A pseudospin-7/2 Bose gas with collision energies 7, 3, 0, 1: bounds for all particle numbers

N bosons share the 8 states of a pseudospin f = 7/2, such as the lowest Landau level of a sphere with 7 vortices. With n_F the number of pairs of total spin F = 1, 3, 5, 7,
H = 7 n₁ + 3 n₃ + n₇.
Bound the ground-state energy E_N for every N, and the energy per pair e = lim 2E_N/N².

Bounds are rounded outwards (lower ones down, upper ones up). Gaps and percentages come from the printed numbers.

The energy per pair is linear in the fractions x_F of pairs with each F, and any condensate bounds it from above. In one Zeeman state the x_F are squared Clebsch–Gordan coefficients, and the energies are about 1 for |7/2⟩, 0.5385 for |5/2⟩, 1.350 for |3/2⟩ and 2.287 for |1/2⟩. The lowest has x = (0, 0, 6/13, 7/13) and the energy 7/13. Among all superpositions of two Zeeman states, the following have the two lowest interior minima. The state √p |7/2⟩ + √(1 − p) |1/2⟩ has p² + (327/143) (1 − p)² + (5/13) p(1 − p), which is 16729/21580 ≤ 0.7753 at p = 599/830. The state √p |7/2⟩ + √(1 − p) |3/2⟩ has p² + (193/143) (1 − p)² + (12/13) p(1 − p), which is 2113/2652 ≤ 0.7968 at p = 127/204. A search over all 8 amplitudes finds nothing below the best of these, so e ≤ 0.5385, with x ≈ (0, 0, 0.462, 0.538).

For k = 1, …, 7, the rank-k multipole's square, N + 2 Σ R_k(F) n_F with the 6j symbol R_k(F) = 8{7/2 7/2 F; 7/2 7/2 k}, isn't negative. So G_k = Σ R_k(F) x_F ≥ −1/(N − 1), which tends to 0. Minimizing over the x_F under such conditions bounds e from below. Start from e ≥ 0 at x₅ = 1, and each time impose the violated one that gains most.
1. G₂ = (85 x₁ + 5 x₃ − 55 x₅ + 49 x₇)/105 is −11/21 there. Imposing G₂ ≥ 0 gives e ≥ 0.5288, at x₅ = 49/104 and x₇ = 55/104. In its place, G₁ (which was −0.048) would give 0.0576 and G₃ (which was −0.013) would give 0.0576.
All 7 now hold. As Σ x_F = 1,
7 x₁ + 3 x₃ + x₇ = 55/104 + (105/104) G₂ + (147/26) x₁ + (63/26) x₃,
so for every N, (55/104) N(N − 1) − (105/104) N ≤ 2E_N ≤ (7/13) N(N − 1).

Unrounded, the best condensate has G₁ ≈ 0.40, G₂ ≈ 0.0095, G₃ ≈ 0.11, G₄ ≈ 0.24, G₅ ≈ 0.18, G₆ ≈ 0.058, G₇ ≈ 0.0076. With its energy rounded up to 0.5385, the excess of 0.0097 over 0.5288 comes from the certificate's terms (multiplier times value in the unrounded state), led by (105/104)·0.00952 for G₂ (99%). The other 1% is rounding.

Any q of the bosons have at least the q-particle ground energy, so that energy per pair also bounds e. It can be taken for the plain H, or after subtracting the best multiples of the G_k.
q | levels | e ≥, plain | e ≥, with G_k | gap | time
2 | 4 | 0.0000 | 0.5288 | 0.93% | <1 ms
3 | 10 | 0.2692 | 0.5288 | 0.93% | 20 ms
4 | 24 | 0.3589 | 0.5288 | 0.93% | 30 ms
6 | 94 | 0.4307 | 0.5288 | 0.93% | 50 ms
8 | 289 | 0.4615 | 0.5288 | 0.93% | 0.1 s
Gaps are shares of 19/12 − 0.5385, the gain over the mean pair energy. So 0.5288 ≤ e ≤ 0.5385. With the energy capped at that upper bound, the linear program proves that the optimal condensate has x₁ ≤ 0.002 and a spin per boson, √(15.75 G₁), of 2.46 to 2.51.

At finite N, the bounds on E_N are:
N | ≥ (same certificate) | ≥ (linear program at this N) | ≤ (diagonalization) | ≤ (condensate)
6 | 4.9 | 4.9 | 6.5 | 8.1
8 | 10.7 | 10.7 | 13.0 | 15.1
9 | 14.4 | 14.4 | 17.0 | 19.4
12 | 28.8 | 28.8 | 32.4 | 35.6
16 | 55.3 | 55.3 | 60.4 | 64.7